An electron and two charges in a hard spheroid

Let r₁ and r₂ be the distances from z = −2 and z = 2 on the axis. An electron is kept to r₁ + r₂ < 6, with ψ = 0 on the boundary and H = −½∇² + 1/r₁ − 3/r₂, in effective atomic units. Enclose E, the lowest level with L_z = 2, in the 3D continuum.

Bounds are rounded outwards (lower ones down, upper ones up), as are the least and greatest ratios before they are added. Gaps come from the printed numbers.

Removing the wall and the repulsion gives E ≥ −1/2.

With ξ, η = (r₁ ± r₂)/4 and ψ = (x + iy)² f(ξ)g(η), 2r₁r₂(H − ε)ψ/ψ = α(ξ) + β(η), where
  αf = (1 − ξ²)f″ − 6ξf′ − (8εξ² + 8ξ)f,
  βg = (η² − 1)g″ + 6ηg′ + (8εη² − 16η)g.
For positive f and g that vanish at the wall, min α + min β ≥ 0 proves E ≥ ε, and max α + max β ≤ 0 proves E ≤ ε, since (H − ε)ψ/ψ then has one sign (Barta). Put ξ = 1 + ½t in f and η = 1 − 2t in g, with derivatives in t from now on. When a quotient's numerator and denominator are expanded in t^j(1 − t)^(n − j), it is a weighted mean of the ratios of their coefficients.

At ε = 1.7:
  αf = −(4t + t²)f″ − (12 + 6t)f′ − (21.6 + 17.6t + 3.4t²)f, and a finite α needs f″(1) = −(18/5)f′(1),
  f = (1 − t)(42 − 49t + 20t² − 3t³) = 42 − 91t + 69t² − 23t³ + 3t⁴,
  α = (184.8 − 250.8t + 131.6t² − 12.6t³ − 15.2t⁴ + 10.2t⁵)/(42 − 49t + 20t² − 3t³),
  with ratios 184.8/42 ≈ 4.400, 673.2/161 ≈ 4.181, 976.4/244 ≈ 4.002, 725.4/183 ≈ 3.964, 275.2/68 ≈ 4.047, 48/10 ≈ 4.800.
  βg = −(t − t²)g″ − (3 − 6t)g′ − (2.4 + 22.4t − 54.4t²)g,
  g = 19 − 13t − 12t² + 8t⁴ − t⁵,
  β = (−6.6 − 376.4t + 1185.6t² − 630.4t³ − 349t⁴ − 226.8t⁵ + 457.6t⁶ − 54.4t⁷)/(19 − 13t − 12t² + 8t⁴ − t⁵),
  with ratios −6.6/19 ≈ −0.347, −422.6/120 ≈ −3.522, −1211.4/309 ≈ −3.920, −579.4/410 ≈ −1.413, 1226.4/293 ≈ 4.186, 1015.2/107 ≈ 9.488, 58.8/17 ≈ 3.459, −0.4/1 ≈ −0.400.
Since 3.96 − 3.93 > 0, E ≥ 1.7.

At ε = 2.3:
  αf = −(4t + t²)f″ − (12 + 6t)f′ − (26.4 + 22.4t + 4.6t²)f,
  f = (1 − t)(19 − 19t + 5t²) = 19 − 38t + 24t² − 5t³,
  α = (−45.6 − 8t + 86.2t² − 24.6t³ − 23t⁴)/(19 − 19t + 5t²),
  with ratios −45.6/19 ≈ −2.400, −190.4/57 ≈ −3.340, −211.4/62 ≈ −3.410, −58.6/29 ≈ −2.021, −15/5 ≈ −3.000.
  βg = −(t − t²)g″ − (3 − 6t)g′ + (2.4 − 41.6t + 73.6t²)g,
  g = 38 + 33t − 201t² + 79t³ + 182t⁴ − 173t⁵ + 43t⁶,
  β = (−7.8 + 304.4t − 3057.4t² + 8508t³ − 5036.2t⁴ − 12886t⁵ + 23533.2t⁶ − 14521.6t⁷ + 3164.8t⁸)/(38 + 33t − 201t² + 79t³ + 182t⁴ − 173t⁵ + 43t⁶),
  with ratios −7.8/38 ≈ −0.205, 242/337 ≈ 0.718, −1145/1094 ≈ −1.047, −3880.8/1694 ≈ −2.291, 1750.8/1377 ≈ 1.271, 1118.4/608 ≈ 1.839, 51/148 ≈ 0.345, 6/19 ≈ 0.316, 1.4/1 ≈ 1.400.
Since −2.02 + 1.84 < 0, E ≤ 2.3.

Polynomials fitted to flatten α and β do better, and are checked exactly. Numerical solutions guide the fits and each ε. The ranges are taken at ε ≈ E, and gaps are relative to the rise 2.48 above the free level for charge 3.
degree | range of α | range of β | lower | upper | relative gap | seconds
2 | 37 | 7.0 | 0.5 | 5.8 | 2.1 | 0.2
3 | 1.2 | 5.4 | 1.66 | 2.59 | 0.38 | 0.3
4 | 0.37 | 0.56 | 1.93 | 2.04 | 0.044 | 0.1
6 | 0.0015 | 0.067 | 1.9751 | 1.9819 | 0.0027 | 0.1
8 | 7.5e-7 | 0.0044 | 1.97822 | 1.97867 | 1.8e-4 | 0.1
11 | 9.5e-10 | 2.0e-5 | 1.9784435 | 1.9784456 | 8.5e-7 | 0.1
15 | 8.1e-14 | 2.3e-9 | 1.97844458033 | 1.97844458057 | 9.7e-11 | 0.2
α and β approach the separation constants 0.8601 and −0.8601 (uncertified).

Scaling the wall and both foci together:
focus's z | lower | upper
1.4 | 4.85322 | 4.85323
1.8 | 2.61608 | 2.61609
2 | 1.97844 | 1.97845
2.8 | 0.67912 | 0.67913